Local energies of the spin-½ XXZ comb with a field along z

Each cell n ∈ ℤ has spins aₙ and bₙ of length ½ (ħ = 1), and

H = Σₙ [aˣₙaˣₙ₊₁ + aʸₙaʸₙ₊₁ + 0.5 aᶻₙaᶻₙ₊₁ + 0.25 (aˣₙbˣₙ + aʸₙbʸₙ) + 0.125 aᶻₙbᶻₙ − 0.75 (aᶻₙ + bᶻₙ)].

Bound the ground-state energy per cell, e, by Barta's inequality with Jastrow functions.

Bounds are rounded outwards (lower ones down, upper ones and ⟨H⟩ up). Gaps come from the printed bounds.

Turning a₁, b₂, a₃, b₄, … by π about z leaves no positive off-diagonal element. The ground state is then nonnegative, so for any ψ > 0, e is an average of the local energy Hψ/ψ per cell over configurations, and at least its minimum. A pattern lists the sites in the order a₁, b₁, a₂, … and repeats.

For ψ = 1 the local energy is −0.59375 on ↑↑, −0.03125 on ↑↓, 0.90625 on ↓↓, −0.3125 on ↑↑↑↓, −1.0625 on ↑↑↓↑, −0.78125 on ↑↓↓↑ and −0.90625 on ↑↑↑↑↓↑, and a search of all patterns finds nothing lower than −1.0625.

For ψ = Πₙ u^(bᶻₙ), lowering aᶻₙ and raising aᶻₙ₊₁ multiplies ψ by 1; lowering aᶻₙ and raising bᶻₙ, by u.

pattern | local energy | at u = 5
↑↑ | −0.59375 | −0.5938
↑↓ | 0.09375 − 0.125u | −0.5313
↓↑ | 0.09375 − 0.125u⁻¹ | 0.0688
↓↓ | 0.90625 | 0.9063
↑↑↓↑ | −1 − 0.0625u⁻¹ | −1.0125
↑↓↓↑ | −0.65625 − 0.0625(u⁻¹ + u) | −0.9813
↑↑↑↑↓↑ | −83/96 − (1/24)u⁻¹ | −0.8729

Each piece of the local energy depends on at most three consecutive spins, so a configuration is a path through overlapping words, and the lowest is a cycle. The table shows a few, including the lowest from a search of them all, the pattern ↑↑↓↑, so e ≥ −1.0125.

A matrix-product state of bond dimension 32 gives e ≤ −0.800. Each row below optimizes one factor for every product of z components of its type, but for the conserved total, whose factor affects only ⟨H⟩ and is tuned for that. Distances count places in the order above. The factors printed above were simplified, so a row of the same type can do better. A gap is the distance to −0.800 as a fraction of |e| ≈ 0.800.

products | factors | e ≥ | gap | some lowest patterns | ⟨H⟩ in ψ | time without ⟨H⟩
one site | 1 | −1.012 | 27% | ↑↑↓↑, ↑↓↓↑ | −0.707 | 0.01 s
pairs, distance ≤ 1 | 3 | −1.007 | 26% | ↑↓, ↑↑↓↑, ↑↑↓↑↑↑↓↓ | −0.708 | 0.02 s
pairs, distance ≤ 2 | 5 | −0.870 | 8.8% | ↑↑↑↑↓↑, ↑↑↑↓↓↑, ↑↑↑↑↓↑↓↑ | −0.765 | 0.05 s
pairs, distance ≤ 3 | 7 | −0.869 | 8.6% | ↑↑↑↓, ↑↑↑↑↓↑, ↑↑↑↑↓↑↓↑ | −0.766 | 0.04 s
pairs, distance ≤ 4 | 9 | −0.826 | 3.3% | ↑↑↑↑↑↓↓↑, ↑↑↑↑↑↑↓↑↓↑, ↑↑↑↑↑↑↓↓↓↓ | −0.776 | 0.2 s
pairs, distance ≤ 5 | 11 | −0.825 | 3.1% | ↑↑↑↓↑↑↓↑, ↑↑↑↑↑↑↓↑↓↑, ↑↑↑↑↑↑↓↓↓↓ | −0.777 | 0.4 s
pairs, distance ≤ 6 | 13 | −0.825 | 3.1% | ↑↑↑↑↑↓, ↑↑↑↓↑↑↓↑, ↑↑↑↑↑↑↓↑↓↑ | not computed | 1 s
degree ≤ 4, distance ≤ 2 | 7 | −0.870 | 8.8% | ↑↑↑↑↓↑, ↑↑↑↑↓↓, ↑↑↑↓↓↑ | −0.765 | 0.08 s
degree ≤ 4, distance ≤ 3 | 15 | −0.869 | 8.6% | ↑↑↑↓, ↑↑↑↑↓↑, ↑↑↑↑↓↑↓↑ | −0.766 | 0.3 s

So local energies and that state give −0.825 ≤ e ≤ −0.800. The lower bound comes from the optimized factors of the row “pairs, distance ≤ 6”, by a separate certificate that is not printed. For comparison, locally translation-invariant density matrices on eight spins give e ≥ −0.825 (0.3 s).